The transverse-field Ising model on an 11-site fragment of the square lattice, at Γ = 2

With Pauli matrices on 11 sites, H = C − Γ Σ Xᵢ and C = Σ J ZᵢZⱼ over 12 bonds:
J = −1 on 1–2, 1–6, 2–3, 2–7, 3–4, 5–6, 5–10, 6–7, 6–11, 8–9, 9–10, 10–11
Bound the lowest energy E₀.

Bounds are rounded outwards (lower ones down, upper ones up), and the values g(b) are rounded down before they are summed. Errors come from the printed bounds.

C is least, −12, in 2 configurations, such as all up. So −12 − 11×2 = −34 ≤ E₀ ≤ −22, the energy with every X = 1. Give each site half of its bonds' energy, of size at most ½Σ|J|. Xᵢ anticommutes with that, so E₀ ≥ −2×√(2² + 0.5²) − 6×√(2² + 1²) − 2×√(2² + 1.5²) − √(2² + 2²) ≥ −25.368.

No off-diagonal element is positive, so E₀ ≥ min Hψ/ψ over configurations, for any ψ > 0 (Barta). Take ψ = r^(C/2) with r = 0.791. If flipping site i raises C by 2bᵢ, then Hψ/ψ = Σ g(bᵢ) with g(b) = −b/2 − 2×0.791ᵇ, which is at least −2.783 at b = 4, −2.49 at 3, −2.252 at 2, −2.082 at 1, −2 at 0, −2.029 at −1, −2.197 at −2, −2.542 at −3, −3.109 at −4. The worst configuration at each value of C:
C | configurations | down spins of the worst | Hψ/ψ
−12 | 2 | {} | g(4) + 2g(3) + 6g(2) + 2g(1) ≥ −25.439
−10 | 8 | {4} | g(4) + 2g(3) + 5g(2) + g(1) + g(0) + g(−1) ≥ −25.134
−8 | 36 | {3} | g(4) + g(3) + 5g(2) + 2g(1) + g(−1) + g(−2) ≥ −24.923
−6 | 104 | {2} | g(4) + g(3) + 3g(2) + 2g(1) + 3g(0) + g(−3) ≥ −24.735
−4 | 222 | {2,4} | g(4) + g(3) + 3g(2) + g(1) + 2g(0) + g(−1) + g(−2) + g(−3) ≥ −24.879
−2 | 400 | {2,4,8} | g(4) + g(3) + 2g(2) + 3g(0) + 2g(−1) + g(−2) + g(−3) ≥ −24.574
0 | 504 | {2,3,4,6} | g(3) + 2g(2) + 2g(1) + 2g(0) + g(−1) + 2g(−2) + g(−4) ≥ −24.69
2 | 400 | {2,6} | g(3) + g(2) + 2g(1) + 3g(0) + 2g(−2) + g(−3) + g(−4) ≥ −24.951
4 | 222 | {2,4,6} | g(3) + g(2) + g(1) + 2g(0) + g(−1) + 3g(−2) + g(−3) + g(−4) ≥ −25.095
6 | 104 | {2,3,4,6,10} | g(2) + 2g(1) + g(0) + g(−1) + 4g(−2) + g(−3) + g(−4) ≥ −24.884
8 | 36 | {2,6,10} | 2g(1) + 2g(0) + 4g(−2) + 2g(−3) + g(−4) ≥ −25.145
10 | 8 | {2,4,6,10} | g(1) + g(0) + g(−1) + 5g(−2) + 2g(−3) + g(−4) ≥ −25.289
12 | 2 | {2,4,6,8,10} | 2g(−1) + 6g(−2) + 2g(−3) + g(−4) ≥ −25.433
So Barta's bound is E₀ ≥ −25.439.

The eigenvector certifies −23.63761 ≤ E₀ ≤ −23.63760. It has mean X ≈ 0.91, and weight ≈ 0.026 on the 2 minima of C. Optimized Barta and Rayleigh bounds, with sizes counted after symmetry, and errors from that upper end relative to the 1.6376 that it gains below −22:
  log ψ ∝ C (1 parameter): −25.433 (110%) and −23.576 (3.8%)
  a weight per bond (4 parameters): −25.340 (104%) and −23.578 (3.6%)
  + ZᵢZⱼ at distance 2 (9 parameters): −24.052 (25%) and −23.6315 (0.37%)
  + all ZᵢZⱼ (21 parameters): −23.830 (12%) and −23.6363 (0.079%)
  + any function of each bᵢ (24 parameters): −23.735 (5.9%) and −23.63709 (0.031%)
Minimizing ⟨H⟩ subject only to ⟨O†O⟩ ≥ 0 needs no enumeration. It gives −23.752 (7.0%; 68 moments) with O spanned by 1 and single Paulis, −23.752 (7.0%; 111 moments) with bond ZZ too and −23.6427 (0.31%; 500 moments, 0.3 s) with all bond strings.

The two simple lower bounds at other fields, each retuned:
Γ | anticommutation ≥ | r | Barta ≥ | E₀ ≤
0.25 | −12.36 | 0.432 | −12.55 | −12.18
1 | −16.57 | 0.663 | −16.74 | −15.00
3 | −35.38 | 0.8507 | −35.40 | −34.03
10 | −110.75 | 0.9514 | −110.76 | −110.30